Quantum bond vibrations in an acyclic C₁₃H₁₅⁺ skeleton

In a Su–Schrieffer–Heeger model without Coulomb terms, 12 π electrons in all, each of spin ½, move on 13 carbon atoms, bonded along 1–2–3–4–5–6–7–8, 5–11–12–13, 6–9–10. The one-electron matrix h has −t on each of the 12 bonds, and each t is the coordinate of its own untruncated oscillator, with the potential (t − 1)²/κ and the quantum ω. In units of an unstrained bond's hopping, κ = 1 and ω = 0.1. Enclose the ground energy E, counted from the free oscillators' zero-point energy.

Bounds are rounded outwards (lower ones down, upper ones up), and both terms of a bond's energy are rounded so as to lower it. The tables' gaps come from the printed numbers.

At t = 1, det(x + h) = x(x − 1)²(x + 1)²(x⁸ − 10x⁶ + 32x⁴ − 35x² + 5). The occupied Hückel levels are −2.198, −1.655, −1.503, −1.000, −1.000, −0.409, which before rounding give −15.532. A Lewis structure that doubles 1–2, 3–4, 5–11, 7–8, 9–10, 12–13, at t = 2, gives E ≤ −6·3 = −18.

At any geometry the electrons' energy is at least −tr|X| − μ, with X = h − μ, and tr|X| ≤ tr(A + XA⁻¹X)/2 for every matrix A > 0. That is quadratic in the t's, so H lies above a set of softened harmonic oscillators. For μ = 0 and a diagonal A, each atom adds −A/2. A bond gains −ct², with c the mean of 1/A on its two atoms, and its ground energy is −c/(1 − κc) + (ω/2)(√(1 − κc) − 1).
A = 2.4, as in McClelland's bound, gives E ≥ −13·1.2 − 12(0.7143 + 0.0119) = −24.3144. Better, take A = 1.9 on the four atoms with one bond, 2.5 on the seven atoms with two bonds and 2.8 on the two atoms with three bonds:
four bonds of type 1–2: c = 44/95, 1 − κc = 51/95, energy −0.8628 − 0.0134
three bonds of type 2–2: c = 2/5, 1 − κc = 3/5, energy −0.6667 − 0.0113
four bonds of type 2–3: c = 53/140, 1 − κc = 87/140, energy −0.6092 − 0.0106
one bond of type 3–3: c = 5/14, 1 − κc = 9/14, energy −0.5556 − 0.01
So E ≥ −(4·1.9 + 7·2.5 + 2·2.8)/2 − 4·0.8762 − 3·0.678 − 4·0.6198 − 1·0.5656 = −23.9336.

From above, relaxing the bonds to t = 1 + κp, with p the bond order, moves the levels to −3.41, −2.72, −2.50, −1.88, −1.77, −0.98, at an elastic cost of 5.563. From the unrounded levels, that determinant gives E ≤ −20.987, and mixing in states with one phonon and one electron–hole pair gives E ≤ −21.034 (40 ms). The unrounded levels' HOMO–LUMO gap goes from 0.409 to 0.979. The tables give upper minus lower bound relative to the upper bound's gain over Hückel, here 5.502. The choice A = |X|, with μ at the Fermi level, makes the inequality exact at one geometry. At the relaxed one its diagonal is 1.81, 2.28, 2.13, 2.13, 2.45, 2.23, 2.29, 1.74, 2.29, 1.74, 1.94, 2.31, 1.71. The first two rows are worked above, and the last bound is a separate certificate with a full matrix A.
A | E ≥ | gap
a number | −24.3144 | 60%
by number of bonds | −23.9336 | 53%
|X| with every t ≈ 1.64 | no bound: the oscillators are unstable | undefined
|X| at the relaxed geometry | no bound: the oscillators are unstable | undefined
optimized (50 ms) | −21.263 | 4.2%

The optimized A leaves frequencies of 0.30, 0.39, 0.39, 0.40, 0.46, 0.51, 0.62, 0.72, 0.73, 0.75, 0.76, 0.78 times ω. Against the determinant it loses 0.276, 6.0% of that in the potential's minimum and 94.0% in zero-point energy, while the phonon admixture gains 0.047. Uncertified:
bonds | Hückel p | relaxed t | mean t in the lower bound
1–2 | 0.87 | 1.93 | 1.91
2–3 | 0.48 | 1.35 | 1.38
3–4 | 0.79 | 1.88 | 1.84
4–5 | 0.46 | 1.35 | 1.38
5–6 | 0.50 | 1.53 | 1.51
5–11 | 0.62 | 1.68 | 1.65
6–7, 6–9 | 0.49 | 1.44 | 1.44
7–8, 9–10 | 0.84 | 1.88 | 1.87
11–12 | 0.55 | 1.46 | 1.47
12–13 | 0.81 | 1.88 | 1.85

one change | range of relaxed t | E ≥, relaxed A | E ≥, optimized A | E ≤ | gap
ω = 0.03 | as above | unstable | −21.075 | −21.001 | 1.4%
ω = 0.3 | as above | unstable | −21.747 | −21.116 | 11%
ω = 0.5 | as above | unstable | −22.187 | −21.185 | 18%
ω = 1 | as above | unstable | −23.184 | −21.325 | 32%
κ = 0.1 | 1.05 to 1.09 | −16.106 | −16.105 | −16.074 | 5.7%
κ = 0.2 | 1.09 to 1.18 | −16.679 | −16.678 | −16.618 | 5.5%
κ = 0.3 | 1.13 to 1.27 | −17.252 | −17.249 | −17.163 | 5.3%
κ = 1.2 | 1.40 to 2.13 | unstable | −22.420 | −22.155 | 4.0%
κ = 1.5 | 1.45 to 2.43 | unstable | −24.170 | −23.848 | 3.9%